Bound states of a network with four attractive vertices and two leads

The wires are AB, AD, BC, BE, DE, DF, HI, JK of length 1; CF, GH of length 2; FG, IJ of length 3. Half-infinite leads start at E and I. A continuous ψ has the energy ∫ψ′² + Σαψ(vertex)², with α = −1 at C and J; α = −1/2 at G and I; α = 0 at D and F; α = 1 at A, E and K; α = 2 at H; α = 3 at B. Count the levels λ = −κ² below the continuum, and bound them.

Bounds on λ and κ are rounded outwards (lower ones down, upper ones up), and for the supersolution κ coth κℓ is rounded down and κ/sinh κℓ up. Percentages and factors come from the printed bounds, and are rounded up.

For given vertex values, named after the vertices, the least energy is approached with ψ linear on the wires and nearly constant on the leads:

3A² + 6B² + C²/2 + 3D² + 3E² + 11F²/6 + G²/3 + 7H²/2 + 5I²/6 + J²/3 + 2K² − 2AB − 2AD − 2BC − 2BE − CF − 2DE − 2DF − 2FG/3 − GH − 2HI − 2IJ/3 − 2JK
= 2(K − J/2)² − (1/6)(J + 2I)² + (3/2)(I − 2H/3)² + (17/6)(H − 3G/17)² + (25/102)(G − 34F/25)² + 3(A − B/3 − D/3)² + (1/2)(C − 2B − F)² + 3(E − B/3 − D/3)² + (10/3)(B − D/5 − 3F/10)² + (11/5)(D − 6F/11)² − (41/550)F².

With two negative squares, there are exactly two negative levels.

Cutting every wire at its midpoint lowers all levels, and forcing ψ = 0 at a vertex's neighbours raises the lowest. Either way, each attractive vertex is left at the centre of a star, whose κ solves one equation.

vertex | cut star | pinned star
C | κ[tanh(κ/2) + tanh(κ)] = 1, κ ≤ 0.888 | unbound: Σ1/ℓ = 3/2 ≥ 1
G | κ[tanh(κ) + tanh(3κ/2)] = 1/2, κ ≤ 0.475 | unbound: Σ1/ℓ = 5/6 ≥ 1/2
I | κ[1 + tanh(κ/2) + tanh(3κ/2)] = 1/2, κ ≤ 0.314 | unbound: Σ1/ℓ = 4/3 ≥ 1/2
J | κ[tanh(κ/2) + tanh(3κ/2)] = 1, κ ≤ 0.816 | unbound: Σ1/ℓ = 4/3 ≥ 1

So λ₁ ≥ −0.789. No pinned star binds, though the network does.

For given vertex values, the least energy plus κ²∫ψ² is a quadratic form. Its matrix Q has the diagonal α + κ×(leads) + Σκ coth κℓ and the off-diagonals −κ/sinh κℓ. At κ = 0.4, (κ coth κℓ, κ/sinh κℓ) is (1.052, 0.974) for ℓ = 1; (0.602, 0.451) for ℓ = 2; (0.479, 0.265) for ℓ = 3. Rounded down and applied to (1, 1, 4, 2, 1, 3, 8, 8, 25, 101, 48), Q gives

A: 3.104×1 − 0.974×(1 + 2) = 0.182
B: 6.156×1 − 0.974×(1 + 4 + 1) = 0.312
C: 0.654×4 − 0.974×1 − 0.451×3 = 0.289
D: 3.156×2 − 0.974×(1 + 1 + 3) = 1.442
E: 3.504×1 − 0.974×(1 + 2) = 0.582
F: 2.133×3 − 0.451×4 − 0.974×2 − 0.265×8 = 0.527
G: 0.581×8 − 0.265×3 − 0.451×8 = 0.245
H: 3.654×8 − 0.451×8 − 0.974×25 = 1.274
I: 1.431×25 − 0.974×8 − 0.265×101 = 1.218
J: 0.531×101 − 0.265×25 − 0.974×48 = 0.254
K: 2.052×48 − 0.974×101 = 0.122

Such a positive vector with no negative row (a supersolution) makes Q positive semidefinite, so λ₁ ≥ −0.16. In general Q has one negative pivot for each level below −κ². Take the pivots from A to K.

At κ = 0.394 they are 3.10, 5.85, 0.488, 2.83, 2.90, 1.24, 0.518, 3.26, 1.13, 0.464, 0.0043, and at 0.393 the negative one is K's −0.0018, so −0.15524 ≤ λ₁ ≤ −0.15444.
At κ = 0.0734 they are 3.00, 5.67, 0.329, 2.64, 2.36, 0.427, 0.086, 0.624, −0.686, 0.500, 0.0046, and at 0.0733 the negative ones are I's −0.70 and K's −0.0043, so −0.005388 ≤ λ₂ ≤ −0.005372.

Against those upper bounds, κ² of the deepest cut stars overstates the binding energies by at most a factor of 5.2 and a factor of 124, and the supersolution, with κ set just above the numerical ground state's, overstates the first by at most 3.7%.